Building a superpotential for a sum of two powers, one function at a time

In the continuum in three dimensions, H = −∇² + V(r) (ħ = 1, mass ½), with V(r) = r² + 4√r. Bound the lowest level E with ℓ = 0 and with ℓ = 1 by factorizing H. Errors are relative to the kinetic energy.

Bounds are rounded outwards (lower ones down, upper ones up). Errors come from the printed numbers, unless stated otherwise.

For ℓ = 0 and any φ(r), let A = d/dr − 1/r + φ. On reduced radial functions H = A†A + L, where L = V + φ′ + 2φ/r − φ², so E ≥ inf L (Barta), as A†A ≥ 0. If the solution of Au = 0 has a finite norm and energy, it gives the upper bound ⟨L⟩. Maximizing inf L is a convex problem. Of 34 candidate terms, each step adds the one that does best and can be rounded and proved in interval arithmetic, with near ties going to the shorter formula. A few of the others, picked by rank, are compared with it, using unrounded and uncertified optima. The tables give each step's bounds, L at a few radii, and the time to round and prove the lower bound. Errors are measured from the middle of the node count's interval.

1. Alone, r e^(−0.5r) leaves an error of 21%. Using √r instead would make it 1.1 times as large, and using r/√(1 + r²) instead would make it 1.3 times as large. With φ = 2.2r e^(−0.5r), L = 4√r + r² + 6.6e^(−0.5r) − 1.1r e^(−0.5r) − 4.84r²e^(−r) ≥ 6.55, tightest at r ≈ 1.0.
2. Adding r e^(−r²) removes 24% of the error. That gain would be 99% as large with r/(1 + r²), 3.7% with r^(1/4) and 3.7% with a constant. With φ = 2.6r e^(−0.5r) − 0.38r e^(−r²), L = 4√r + r² + 7.8e^(−0.5r) − 1.3r e^(−0.5r) − 6.76r²e^(−r) − 1.14e^(−r²) + 0.76r²e^(−r²) + 1.976r²e^(−r(0.5 + r)) − 0.1444r²e^(−2r²) ≥ 6.65, tightest at r ≈ 0 and 1.2.
3. Adding r e^(−0.25r²) removes 79% of the error. That gain would be 84% as large with √r, 79% with a constant and 33% with r. With φ = 4.3r e^(−0.5r) − 0.74r e^(−r²) − 1.192r e^(−0.25r²), φ′ = 2.15(2 − r)e^(−0.5r) + 0.74(2r² − 1)e^(−r²) + 0.596(r² − 2)e^(−0.25r²) and L ≥ 6.907, tightest at r ≈ 0.65 and 1.4.
4. Adding r/√(0.25 + r²) removes 86% of the error. That gain would be 89% as large with r e^(−4r²). With φ = 6.8r e^(−0.5r) − 0.35r e^(−r²) − 2.297r e^(−0.25r²) − 0.888r/√(0.25 + r²), φ′ = 3.4(2 − r)e^(−0.5r) + 0.35(2r² − 1)e^(−r²) + 1.1485(r² − 2)e^(−0.25r²) − 1.776/(1 + 4r²)^(3/2) and L ≥ 6.9656, tightest at r ≈ 0.39, 0.86 and 1.6.

A validated node count gives 6.97530 < E < 6.97531, with a kinetic energy near 2.06.
step | lower | error | upper | error | L(0.2) | L(0.52) | L(0.92) | L(1.4) | L(2) | time
1 | 6.55 | 21% | u ∉ L² | – | 7.44 | 7.02 | 6.58 | 6.87 | 8.66 | 20 ms
2 | 6.65 | 16% | u ∉ L² | – | 7.43 | 7.14 | 6.79 | 6.71 | 8.00 | 40 ms
3 | 6.907 | 3.3% | u ∉ L² | – | 7.359 | 6.935 | 6.941 | 6.908 | 7.344 | 70 ms
4 | 6.9656 | 0.47% | u ∉ L² | – | 7.0505 | 6.9700 | 6.9664 | 6.9697 | 7.0124 | 0.1 s

Refitting without one term multiplies the final unrounded error by 18 (r e^(−0.5r)), 5.7 (r e^(−r²)), 14 (r e^(−0.25r²)) and 7.4 (r/√(0.25 + r²)). At step 4 the dual optimum (uncertified), the lowest-energy distribution that these terms can't rule out, puts probabilities 0.195, 0.586 and 0.219 at r ≈ 0.377, 0.896 and 1.66. Its ⟨r⟩ ≈ 0.962 and ⟨V⟩ ≈ 4.93 compare with the true 0.960 and 4.92.

For ℓ = 1, L = V + φ′ + 4φ/r − φ².

1. Alone, √r leaves an error of 15%. Using r e^(−0.2r) instead would make it 1.1 times as large, and using r/(4 + r²) instead would make it 1.4 times as large. With φ = 1.5√r, L = 6.75/√r + 4√r − 2.25r + r² ≥ 9.24, tightest at r ≈ 1.3. Here u = r² exp(−r^(3/2)).
2. Adding r removes 96% of the error. That gain would be 98% as large with r/√(25 + r²). With φ = 0.47√r + 0.8759r, L = 2.115/√r + 4.3795 + 4√r − 0.2209r − 0.823346r^(3/2) + 0.23279919r² ≥ 9.679, tightest at r ≈ 1.2 and 3.4. Here u = r² exp(−47r^(3/2)/150 − 0.43795r²).
3. Adding r/√(1 + r²) removes 87% of the error. That gain would be 94% as large with r e^(−0.5r). With φ = 0.215√r + 0.9427r + 0.2504r/√(1 + r²), L = 0.9675/√r + 4.7135 + 4√r − 0.046225r − 0.405361r^(3/2) + 0.11131671r² + 1.252/√(1 + r²) − 0.107672r^(3/2)/√(1 + r²) − 0.47210416r²/√(1 + r²) − 0.06270016r²/(1 + r²) − 0.2504r²/(1 + r²)^(3/2) ≥ 9.6942, tightest at r ≈ 0.47 and 1.3.

A validated node count gives 9.69656010 < E < 9.69656012, with a kinetic energy near 3.14.
step | lower | error | upper | error | L(0.4) | L(0.88) | L(1.3) | L(1.8) | L(3) | time
1 | 9.24 | 15% | 9.748 | 1.6% | 12.46 | 9.74 | 9.25 | 9.59 | 13.08 | 9 ms
2 | 9.679 | 0.56% | 9.69670 | 0.0045% | 9.994 | 9.693 | 9.681 | 9.691 | 9.683 | 30 ms
3 | 9.6942 | 0.075% | 9.69656093 | 0.000026% | 9.6962 | 9.6974 | 9.6942 | 9.6978 | 9.7048 | 90 ms

At step 3 the dual optimum (uncertified), the lowest-energy distribution that these terms can't rule out, puts probabilities 0.059, 0.922 and 0.019 at r ≈ 0.472, 1.32 and 4.51. Its ⟨r⟩ ≈ 1.33 and ⟨V⟩ ≈ 6.57 compare with the true 1.34 and 6.56.